The ground-state spin of spins 1/2 and 3/2 on a polyhedron of 4 triangles, 6 quadrilaterals and 1 hexagon

Sites 1, 2, 3, 5, 6, 7, 9, 10, 11 have spin s = 3/2; sites 4, 8, 12 have spin s = 1/2. H = Σ J Sᵢ·Sⱼ over 21 bonds:
J = 1 on the path 1–2–…–12, 1–3, 1–12, 2–8, 4–6, 4–8, 4–12, 5–11, 7–9, 8–12, 10–12
Without diagonalizing, which total spin from 0 to 15 has the least energy E(S)? M is the total Sᶻ.

Bounds are rounded outwards (lower ones down, upper ones up). Differences and the percentage come from the printed bounds.

Lieb–Mattis fails on the loop 1–2–3–1, with its 3 antiferromagnetic bonds. A best collinear state turns 2, 3, 5, 7, 10, 12 down and frustrates 2–3, 4–6, 4–8, 8–9, 10–12, for an energy −27.75 + 2×4.75 = −18.25 and |M| = 1. A matrix-product state certifies E(0) ≤ −26.795. Any sector with a lower bound above that is out.

Split H − 2.5M into solvable pieces, whose minima add up to a lower bound. S(A) sums the spins on the sites A, and a ⊗ b → c gives the sizes of two spins and of their sum. M′ is a piece's own M:
  S₁·S₁₂ is least at 3/2 ⊗ 1/2 → 1: −1.25; likewise S₂·S₈ and S₃·S₄
  S₅·S₁₁ − M′ is least at 3/2 ⊗ 3/2 → 0: −3.75 − 1×0 = −3.75; likewise S₆·S₇ and S₉·S₁₀
  0.5 S(1,2,3)² − 2.5M′ is least at spin 3/2: 0.5×3.75 − 2.5×(3/2) = −1.875
  0.5 S(4,5,6)² − 1.5M′ is least at spin 1/2: 0.5×0.75 − 1.5×(1/2) = −0.375; likewise S(7,8,9)² and S(10,11,12)²
  0.5 S(4,8,12)² − M′ is least at spin 1/2: 0.5×0.75 − 1×(1/2) = −0.125
The pieces' fields total 2.5 on 1, 2, 3; 1.5 + 1 = 2.5 on 4…12. Subtract the squares' s(s+1) terms, 19.125. The sum is −3×1.25 − 3×3.75 − 1.875 − 3×0.375 − 0.125 − 19.125 = −37.25, so at M = S, E(S) ≥ −37.25 + 2.5S. That reaches −26.795 at S ≈ 4.18, and excludes S ≥ 5.

A moment bound minimizes ⟨H⟩ requiring only ⟨O†O⟩ ≥ 0 for spin polynomials O of a given degree (at degree 3, scalars and vectors on connected sites), and that S² acts as S(S+1) in the moments used. Optimality adds two facts about a sector's lowest state: ⟨[H, Sᵢ·Sⱼ×Sₖ]⟩ = 0, and ⟨[O, [H, O]]⟩ ≥ 0 for O = Σ c Sᵢ·Sⱼ. Certified bounds on E(S) (costs are for S = 0), with a dash where one wasn't run:
S | multiplets | degree 1 (14 moments, <0.1 s) ≥ | degree 2 (372, 0.3 s) ≥ | + optimality (372, 0.6 s) ≥ | + degree 3 (1738, 4 s) ≥ | trial ≤
0 | 9069 | −35.407 | −27.180 | −27.060 | −26.836 | −26.795
1 | 25,263 | −34.989 | −26.745 | −26.617 | −26.345 | −26.141
2 | 36,275 | −34.154 | −25.820 | – | – | –
3 | 40,537 | −32.900 | −24.397 | – | – | –
4 | 38,457 | −31.228 | −22.533 | – | – | –
The spins not listed are already excluded.

Degree 1 removes none; degree 2 removes S = 1 to 4. E(0) is enclosed to 0.041 (0.15% of 26.795). So the ground state has S = 0, and not the collinear 1. The lowest level of another spin lies between −26.345 + 26.795 = 0.45 and −26.141 + 26.836 = 0.695 higher.

Uncertified, symmetrized ⟨Sᵢ·Sⱼ⟩ at S = 0 in the last relaxation (trial state in brackets), for one bond of each symmetry class: −1.69 (−1.68) on 1–2, −1.10 (−1.11) on 1–12, −0.15 (−0.13) on 4–5, −0.17 (−0.17) on 4–8, −2.76 (−2.76) on 5–6, −2.93 (−2.94) on 5–11.